Freezing one spin at a time: a lower bound for a seven-site cluster with 13 bonds in the attractive Hubbard model

The seven sites have one orbital each, and the 13 bonds are 1–2–3–4–5–6, 1–3, 1–4, 1–5, 1–6, 1–7, 2–4, 2–7 and 3–7. The Hamiltonian is H = −t Σ hᵢⱼ + U Σ nᵢ↑nᵢ↓, where hᵢⱼ = Σσ (c†ᵢσ cⱼσ + h.c.) hops along a bond. Here t = 1 and U = −2, so energies are in units of t.

We bound E₀, the lowest energy of this finite lattice model with eight electrons, from below using only 7×7 matrices.

Bounds are rounded outwards (lower ones down, upper ones up), unless marked “about”. Gaps and percentages come from the printed numbers.

The one-electron levels are −4.006, −1.354, −0.122, 1 (twice), 1.599 and 1.883, so eight free electrons leave an open shell, with two in the two orbitals at 1. Minimizing the one-body part and the interaction separately gives about −16.96. From above, the best determinant found gives −14.388 and a Lanczos vector of spin 0 over 1225 determinants gives E₀ ≤ −14.648, a correlation energy of 0.260.

Every multiplet has a state with four electrons of each spin. Write H = H↑ + H↓, where H↑ has the up spins' one-body terms and half of the interaction. The down electrons don't move in H↑ (a Falicov–Kimball model), so its minimum is found by freezing them on four sites, lowering those by 1, and filling the lowest four levels. H↓ has the same minimum. There are 35 patterns, in 25 symmetry classes, and all were bounded in interval arithmetic in <0.01 s. These are the lowest eight and the highest two. A bond is cut if just one of its ends holds a frozen electron.

frozen on | equivalent patterns | bonds cut | moving electrons there | energy ≥
{4, 5, 6, 7} | 1 | 8 | 3.20 | −7.5753
{2, 4, 6, 7} | 2 | 9 | 3.14 | −7.4351
{2, 5, 6, 7} | 2 | 8 | 3.12 | −7.4346
{2, 3, 4, 6} | 1 | 8 | 3.06 | −7.3713
{1, 5, 6, 7} | 1 | 6 | 2.96 | −7.3080
{2, 3, 4, 7} | 1 | 5 | 2.88 | −7.2802
{2, 3, 6, 7} | 1 | 7 | 2.97 | −7.2785
{2, 3, 4, 5} | 1 | 7 | 2.95 | −7.2638
{1, 2, 4, 5} | 2 | 7 | 2.84 | −6.9980
{1, 2, 5, 7} | 2 | 8 | 2.74 | −6.9885

With {4, 5, 6, 7} frozen, the filled levels are −4.450, −2.156, −1.086 and 0.117, and the next is 1.000. Before rounding, the filled levels add up to the table's first energy, so E₀ ≥ 2×(−7.5753) = −15.1506. That closes 78% of the distance from −16.96 to the upper bound and leaves 193% of the correlation energy.

Nothing yet makes the frozen and the moving electrons share one density, as the two spins do at Sᶻ = 0 in any multiplet. Adding Σ wᵢ(nᵢ↑ − nᵢ↓) to H↑ and subtracting it from H↓ leaves H unchanged, and keeps the halves mirror images. A moving electron now pays wᵢ and a frozen one −wᵢ. The table gives mean densities per spin and site for the pattern above, each rounded on its own, and tuned values of w, with w₁ = 0.

equivalent sites | frozen | moving | trial state | w
1 | 0 | 0.26 | 0.27 | 0
2, 3 | 0 | 0.27 | 0.37 | −0.11
4 | 1 | 0.66 | 0.59 | −0.29
5 | 1 | 0.87 | 0.74 | −0.31
6 | 1 | 0.89 | 0.86 | −0.24
7 | 1 | 0.78 | 0.79 | −0.33

lowest patterns now | bonds cut | filled levels' sum ≥ | Σw over the pattern | energy ≥
{1, 2, 3, 4} | 6 | −7.9127 | −0.51 | −7.4027
{4, 5, 6, 7} | 8 | −8.5727 | −1.17 | −7.4027
{2, 3, 4, 6} | 8 | −8.1511 | −0.75 | −7.4011
{2, 5, 6, 7} | 8 | −8.3903 | −0.99 | −7.4003
{1, 5, 6, 7} | 6 | −8.2767 | −0.88 | −7.3967
{2, 4, 6, 7} | 9 | −8.3343 | −0.97 | −7.3643

So E₀ ≥ 2×(−7.4027) = −14.8054, and the gap shrinks by 69%, to 61% of the correlation energy. For other U and electron numbers N the same steps give:

U | N | a lowest pattern at w = 0 | bonds cut | E₀ ≥ | with tuned w | E₀ ≤ (determinant)
−4 | 8 | {4, 5, 6, 7} | 8 | −21.745 | −21.233 | −20.372
0.5 | 8 | {1, 2, 3, 4} | 6 | −8.166 | −8.002 | −7.899
2 | 8 | {1, 2, 3, 4} | 6 | −6.004 | −5.430 | −4.801
4 | 8 | {1, 2, 3, 4} | 6 | −3.471 | −2.609 | −1.242
8 | 8 | {1, 2, 3, 4} | 6 | 1.059 | 2.075 | 3.628
16 | 8 | {1, 2, 3, 4} | 6 | 9.459 | 10.484 | 11.909
−2 | 2 | {1} | 6 | −8.614 | −8.440 | −8.368
−2 | 4 | {2, 5} | 7 | −12.386 | −12.233 | −11.954
−2 | 6 | {4, 6, 7} | 9 | −14.653 | −14.194 | −13.852
−2 | 10 | {2, 3, 5, 6, 7} | 8 | −15.368 | −15.014 | −14.727
−2 | 12 | {1, 2, 3, 5, 6, 7} | 4 | −14.729 | −14.541 | −14.355